Ground-state bootstrap of a Kerr oscillator with two-photon driving

A bosonic mode a has, with no cut-off on the number of quanta,
  H = a†²a² − 3a†a − 0.5(a†² + a²) + 0.25(a†³a + a†a³).
Bound its lowest eigenvalue E₀ on both sides.

Bounds, including derived ones, are rounded outwards (lower ones down, upper ones up). Widths and growth factors come from the printed numbers.

Means are taken in a ground state, averaged over a → −a and complex conjugation, so they are real. The equation of motion is
  [a, H] = 0.75a†²a + 2a†a² + 0.25a³ − a† − 3a
For y(m, n) = ⟨a†ᵐaⁿ⟩, stationarity is the recursion
  0.25(m − 3n) y(m + 2, n) + 2(m − n) y(m + 1, n + 1) + 0.25(3m − n) y(m, n + 2) − 0.25n(3n − 7) y(m + 1, n − 1) + (m − n)(m + n − 4) y(m, n) + 0.25m(3m − 7) y(m − 1, n + 1) − 0.25n(n − 4)(n − 1) y(m, n − 2) + 0.25m(m − 4)(m − 1) y(m − 2, n) = 0
Some of its first cases, as ⟨[O, H]⟩ = 0, are
  O = a²: 0.5⟨a⁴⟩ + 4⟨a†a³⟩ + 1.5⟨a†²a²⟩ − 4⟨a²⟩ − 0.5⟨a†a⟩ − 1 = 0
  O = a†a³: 4⟨a†²a⁴⟩ + 2⟨a†³a³⟩ + ⟨a⁴⟩ + 1.5⟨a†²a²⟩ − 1.5⟨a†a⟩ = 0
  O = a⁴: ⟨a⁶⟩ + 8⟨a†a⁵⟩ + 3⟨a†²a⁴⟩ + 5⟨a†a³⟩ = 0
  O = a†a⁵: 0.5⟨a†a⁷⟩ + 8⟨a†²a⁶⟩ + 3.5⟨a†³a⁵⟩ + ⟨a⁶⟩ + 8⟨a†a⁵⟩ + 10⟨a†²a⁴⟩ + 5⟨a†a³⟩ = 0
No operator lowers the ground energy, so ⟨O†[H, O]⟩ ≥ 0:
  O = a: −⟨a†a³⟩ − 2⟨a†²a²⟩ + ⟨a²⟩ + 3⟨a†a⟩ ≥ 0
  O = a†: ⟨a†a³⟩ + 2⟨a†²a²⟩ + 0.5⟨a²⟩ + ⟨a†a⟩ − 3 ≥ 0
  O = a†a: −⟨a†a³⟩ + 2⟨a²⟩ ≥ 0
  O = a²: −2⟨a†²a⁴⟩ − 4⟨a†³a³⟩ + 0.5⟨a†a³⟩ + 4⟨a†²a²⟩ + ⟨a²⟩ ≥ 0
  O = a†²: 2⟨a†²a⁴⟩ + 4⟨a†³a³⟩ + 9.5⟨a†a³⟩ + 20⟨a†²a²⟩ + 7⟨a²⟩ + 8⟨a†a⟩ − 8 ≥ 0

For a short certificate, H equals −4.2 + v†Gv, where the positive pivots of G's Gaussian elimination show that it is a sum of squares:
  v = (a², a†a, a†², 1), G = [0.0679, 0.236, 0, −0.5; 0.236, 0.93, 0.014, −1.9692; 0, 0.014, 0.0021, −0.028; −0.5, −1.9692, −0.028, 4.1958], pivots ≈ 0.068, 0.11, 3.1×10⁻⁴, 0.019
So E₀ ≥ −4.2.

By themselves, squares O†O with O above degree 2 add nothing, since their leading terms can't cancel. They count in the rows that impose both ⟨O†O⟩ ≥ 0 and ⟨O†[H, O]⟩ ≥ 0. The table has the least and greatest ⟨H⟩ that the constraints allow, for all O up to a degree, from exactly checked semidefinite duals. The width between them is relative to 1.45, the best upper bound's gain over the best coherent state, whose energy is about −2.667.

constraints | free moments | lower | upper | width | seconds
squares only | 5 | −4.171 | none | — | 0.02
both, degree 2 | 6 | −4.171 | −1.13 | 2.1 | 0.04
both, degree 3 | 8 | −4.137 | −3.71 | 0.29 | 0.06
both, degree 4 | 10 | −4.12132035 | −3.85 | 0.19 | 0.07
both, degree 5 | 12 | −4.12132035 | −4.12132034 | 6.9×10⁻⁹ | 0.1

A trial state with 70 oscillator states gives E₀ ≤ −4.12132034. With constraints left out at degree 4, each bound's distance from the opposite end of the best interval, [−4.12132035, −4.12132034], grows by the factor in brackets:

restriction | lower | upper
O above degree 2 only annihilates | −4.151 (×3.0×10⁶) | −1.13 (×11)
O above degree 2 has at most one creation operator | −4.1290 (×7.7×10⁵) | −2.18 (×7.2)
⟨O†[H, O]⟩ ≥ 0 only to degree 3, stationarity kept | −4.12132035 (×1.0) | −3.85 (×1.0)
⟨O†O⟩ only to degree 3 | −4.135 (×1.4×10⁶) | −3.79 (×1.2)

With ⟨H⟩ at most the trial state's energy, the constraints bound other means, beside uncertified values.

mean of | certified at degree 4 | an optimum with squares only
a†a | [1.94280, 1.94281] | 2.25
a†²a² | [1.94280, 1.94281] | 3.03
a†² + a² | [0.47140, 0.47141] | −0.98

The best coherent state, rounded to a = 1.2, gives E₀ ≤ −2.649. On the Fock states |0⟩, |2⟩,
  H = [0, −0.5√2; −0.5√2, −4],
and the vector (0.17, 1) gives E₀ ≤ −4.12131. The ratio ⟨a†²a²⟩/⟨a†a⟩² is in [0.5147, 0.5148], so the number distribution is narrower than Poisson's.